Glauber dynamics of a lattice gas on the kagome lattice

Every site of the kagome lattice (each site has 4 neighbours) has a particle (●) or none (○). A configuration's weight has a factor 1/3 per bond with both ends occupied. At rate 1 each site is redrawn given the rest. Bound the generator's least nonzero decay rate Δ, for all large periodic systems whose sides are multiples of 6 cells.

All bounds and ranges are rounded outwards (lower limits down, upper ones up). The percentage width comes from the printed bounds.

Dobrushin's bound. A one-site difference between two coupled copies heals at rate 1. It spreads to a neighbour no faster than its influence, the total variation by which it changes that neighbour's law. So Δ ≥ 1 − Σ influence. Throughout, outside neighbours are treated as independent, even if shared or adjacent, which only adds cases. A site's law, as one neighbour (the partner) changes, with one row for each value of its odds:
other neighbours | odds ●:○ without the partner | P(●) if the partner is ●, ○ | influence
●●● | 1:27 | 1/82, 1/28 | 27/1148
●●○ | 1:9 | 1/28, 1/10 | 9/140
●○○ | 1:3 | 1/10, 1/4 | 3/20
○○○ | 1:1 | 1/4, 1/2 | 1/4
Here 1 − (4·1/4) is 0, so it fails.

Pairs. Minus the generator is a sum H of projectors hₓ = 1 − (conditional average over site x), which commute unless adjacent, so H² ≥ H + Σ{h,h′} over bonds. Also {h,h′} ≥ −c(h + h′), with c the two sites' maximal correlation given the rest. The largest distinct values:
their odds without each other | joint weights | c²
1:1, 1:1 | [[1,3], [3,3]] | 6²/(4·6·4·6) = 1/16
So the largest c equals the largest influence, and this gains nothing on Dobrushin.

The coefficient of h may depend on the other sites, which h leaves alone. An exact check shows {h,h′} + ah + a′h′ ≥ 0 with these a, listed by the site's odds without its partner, for partner ●, ○:
1:27 → 0.19, 0.03; 1:9 → 0.25, 0.06; 1:3 → 0.33, 0.13; 1:1 → 0.38, 0.19
Over its bonds, a site's a add up to 4·0.19 = 0.76 amid ●●●●; 0.03 + 3·0.25 = 0.78 amid ●●●○; 2·0.06 + 2·0.33 = 0.78 amid ●●○○; 3·0.13 + 0.38 = 0.77 amid ●○○○; 4·0.19 = 0.76 amid ○○○○. The largest possible sum is 0.78, so Δ ≥ 0.22.

Clusters. A semidefinite program shares the products in H² among the bonds and the connected sets of k sites, so that each set's Σb{h,h′} + Σah is ≥ 0 for every boundary. Then Δ ≥ 1 − Σa, summed over the sets that contain a site.
k | shapes | boundary cases | Δ ≥ (each a constant) | Δ ≥ (each a depends on the neighbours) | unknowns in the latter | seconds
2 | 1 | 10 | none | 0.245 | 8 | 0.02
3 | 2 | 50 | 0.506 | 0.565 | 37 | 0.1
4 | 2 | 136 | 0.514 | 0.570 | 68 | 1
5 | 4 | 517 | 0.546 | 0.588 | 154 | 25
Without the positive products of non-neighbours, k = 5 gives 0.575.

Upper bound. Δ ≤ ⟨H²⟩/⟨H⟩ for any test function. Take Σεₓuₓ, with u = 1, 0 on ●, ○ and ε having phases in multiples of π/3 whose differences have mean cosine −1/2 (averaging over the pattern's symmetric images gives every such bond that mean). With dₓ = hₓuₓ, the ratio is 1 + 2Σ_bonds Re(ε*ε′)⟨dd′⟩/Σ_sites |ε|²⟨d²⟩. Each average lies between its extremes over all boundary conditions of a surrounding patch:
patch | ⟨d²⟩ | ⟨dd′⟩ | Δ ≤
7 sites (0.01 s) | 0.145 to 0.22 | 0.0233 to 0.0489 | 0.789
10 sites (0.01 s) | 0.148 to 0.205 | 0.024 to 0.0431 | 0.766
14 sites (0.02 s) | 0.153 to 0.182 | 0.0249 to 0.0369 | 0.727
20 sites (0.3 s) | 0.163 to 0.179 | 0.0269 to 0.0327 | 0.700
Per cell, the last is 1 + (−6·0.0269)/(3·0.179). So 0.588 ≤ Δ ≤ 0.700, a width of 16% of the upper bound.